35 spin-polarized electrons in a three-dimensional parabolic dot

N = 35 spin-polarized electrons have H = Σ½(pᵢ² + rᵢ²) + ΣV(rᵢⱼ) on ℝ³, in oscillator units, with V = 0.25/r for each of 595 pair distances r. This is Hooke's atom with ω = 16 in atomic units. E is the ground-state energy.

Bounds are rounded outwards (lower ones down, upper ones up), and the constants in the tangent and Onsager bounds in the safe direction. Gaps come from the printed numbers.

Filling shells gives 1 × 1.5 + 3 × 2.5 + 6 × 3.5 + 10 × 4.5 + 15 × 5.5 = 157.5 for V = 0, of which 156 is internal. Keeping fractions x of the internal kinetic energy and y of the trap leaves 156√(xy).

Tangent: convexity in r² gives 1/r ≥ 3/(2 × 3.25) − r²/(2 × 3.25³). Over 595 pairs that uses 35 × 0.25/3.25³ ≤ 0.25490 of the trap, so E ≥ 1.5 + 156√0.74510 + 223.125/3.25, at least 204.81.

Pairs: give them 0.02 of the kinetic energy and 0.27 of the trap, as 0.04p²/35 + 0.27r²/70 + 0.25/r each. Its levels are certified to be at least 0.1215 in odd states. So E ≥ 1.5 + 156√(0.98 × 0.73) + 595 × 0.1215 ≥ 205.73. Giving them everything, as Hall and Post do, yields 156.37.

Onsager: centre a countercharge 35 on the centre of mass, ρ = 0, filling a ball of radius 3.1. Its potential is at least 52.5(1 − ρ²/28.83)/3.1, and its self-energy is 735/3.1. Spreading each electron in a ball of radius 3.1/∛35 costs at most 0.9∛35/3.1. As field energy is positive, ΣV + 0.29372 × ½Σρᵢ² ≥ 0.25 × (355.645 − 33.239) up to rounding, so E ≥ 1.5 + 156√0.70628 + 80.601, at least 213.20.

From above, take the closed-shell determinant at internal frequency Ω. By relative quanta q, with 1/r in units of √(Ω/2π):
q | pairs | ⟨1/r⟩ | product
1 | 3045/16 | 4/3 | 253.750
3 | 455/2 | 1 | 227.500
5 | 2205/16 | 5/6 | 114.844
7 | 315/8 | 35/48 | 28.711
The sum is 624.805, so the energy is 1.5 + 78(Ω + 1/Ω) + 62.315√Ω, and Ω = 0.83 gives E ≤ 216.99.

Relative to the shift 216.99 − 157.5, the gaps are 20% for the tangent, 19% for pairs and 6.4% for Onsager, so 213.20 ≤ E ≤ 216.99.

For other N:
N | free | tangent point | tangent bound | radius | Onsager | Ω | upper
17 | 61.5 | 2.9 | 73.60 | 2.8 | 75.09 | 0.89 | 76.55
34 | 152 | 3.25 | 196.77 | 3.1 | 204.63 | 0.84 | 208.30
36 | 164 | 3.3 | 213.77 | 3.15 | 222.70 | 0.83 | 226.65
70 | 399 | 3.75 | 567.91 | 3.6 | 603.94 | 0.78 | 613.57